Anticommutation bounds for Ising bonds with mixed axes on a polyhedron of 13 triangles and 1 nonagon

With Pauli matrices X, Y, Z on 12 sites, H is the sum of
3XᵢXⱼ on i–j = 3–4, 3–11, 3–12, 4–5, 5–6, 6–10, 6–12, 9–10, 9–11, 10–11
2ZᵢZⱼ on i–j = 1–11, 2–11, 4–12, 5–12, 7–10, 8–10, 10–12, 11–12
YᵢYⱼ on i–j = 1–2, 1–9, 2–3, 6–7, 7–8, 8–9
Bound its lowest eigenvalue E₀.

Bounds, including those on the stars' eigenvalues, are rounded outwards (lower ones down, upper ones up). Percentages come from the printed bounds.

The 24 terms alone give E₀ ≥ −10×3 − 8×2 − 6×1 = −52. If strings P anticommute in pairs, (Σ cP)² = Σ c². Split H into such groups, and add up their minima:
  3X₃X₁₁ + 2Z₂Z₁₁ + Y₂Y₃ ≥ −√14
  3X₃X₁₂ + 2Z₁₀Z₁₂ ≥ −√13
  3X₅X₆ + 2Z₅Z₁₂ ≥ −√13
  3X₆X₁₀ + 2Z₇Z₁₀ + Y₆Y₇ ≥ −√14
  3X₆X₁₂ + 2Z₄Z₁₂ ≥ −√13
  3X₉X₁₀ + 2Z₈Z₁₀ + Y₈Y₉ ≥ −√14
  3X₉X₁₁ + 2Z₁Z₁₁ + Y₁Y₉ ≥ −√14
  3X₁₀X₁₁ + 2Z₁₁Z₁₂ ≥ −√13
  the 4 terms left, one by one, ≥ −8
So E₀ ≥ −2×3 − 4×√14 − 4×√13 − 2×1 ≥ −37.389.

Halving some terms between two groups does better:
  3X₃X₄ + Z₄Z₁₂ ≥ −√10
  3X₃X₁₁ + 2Z₂Z₁₁ + Y₂Y₃ ≥ −√14
  3X₃X₁₂ + Z₅Z₁₂ ≥ −√10
  3X₄X₅ + Z₄Z₁₂ ≥ −√10
  3X₅X₆ + Z₅Z₁₂ ≥ −√10
  3X₆X₁₀ + 2Z₇Z₁₀ + Y₆Y₇ ≥ −√14
  3X₆X₁₂ + 2Z₁₁Z₁₂ ≥ −√13
  3X₉X₁₀ + Z₈Z₁₀ + Y₈Y₉ ≥ −√11
  3X₉X₁₁ + Z₁Z₁₁ + Y₁Y₉ ≥ −√11
  3X₁₀X₁₁ + 2Z₁₀Z₁₂ ≥ −√13
  Z₁Z₁₁ + Y₁Y₂ ≥ −√2
  Z₈Z₁₀ + Y₇Y₈ ≥ −√2
So E₀ ≥ −4×√10 − 2×√14 − 2×√13 − 2×√11 − 2×√2 ≥ −36.806.

Or split H into stars, each with half of each of one site's bonds. Their lowest eigenvalues are at least −1.415 for {1,2,7,8}, −4.528 for {3,6}, −3.163 for {4,5,9}, −5.409 for {10,11} and −5.001 for {12}, so E₀ ≥ −40.024.

From above, take a stabilizer state with X₃X₄ = X₃X₁₁ = X₄X₅ = X₅X₆ = X₆X₁₀ = X₆X₁₂ = Y₁Y₂ = Y₁Y₉ = Y₇Y₈ = Y₈Y₉ = −1. Then X₁₀X₁₁ = X₃X₄·X₃X₁₁·X₄X₅·X₅X₆·X₆X₁₀ = −1 and X₃X₁₂ = X₃X₄·X₄X₅·X₅X₆·X₆X₁₂ = +1 (frustrated). The other 12 terms average 0, as each anticommutes with one of these (X₉X₁₀ with Y₁Y₉, X₉X₁₁ with Y₁Y₉, Z₁Z₁₁ with X₃X₁₁, Z₂Z₁₁ with X₃X₁₁, Z₄Z₁₂ with X₃X₄, Z₅Z₁₂ with X₄X₅, Z₇Z₁₀ with X₆X₁₀, Z₈Z₁₀ with X₆X₁₀, …). So E₀ ≤ −7×3 − 4×1 + 3 = −22.

A Lanczos vector on 4096 states certifies E₀ ≤ −26.13138. Relative to that upper bound, the groups are 41% off, the stars 53% and the stabilizer state 16%. A moment bound minimizes ⟨H⟩ requiring only ⟨O†O⟩ ≥ 0, for O in the span of 1 and:
  the 36 single Paulis (60 moments after symmetry): E₀ ≥ −44.423, 70% off
  the 24 terms, knowing only which anticommute (Lovász): E₀ ≥ −36.324, 39% off
  the terms, with their true products (131 moments): E₀ ≥ −33.039, 26% off
  + all strings on a site or bond (1062 moments, 0.8 s): E₀ ≥ −27.618, 5.7% off
  + products of touching terms (1592 moments, 2 s): E₀ ≥ −26.466, 1.3% off
  + products of any two terms (4143 moments, 31 s): E₀ ≥ −26.201, 0.27% off

Uncertified means of each type of term:
term | Lovász | last relaxation | a ground state
XX | −0.881 | −0.474 | −0.477
ZZ | −0.442 | −0.564 | −0.561
YY | −0.472 | −0.492 | −0.478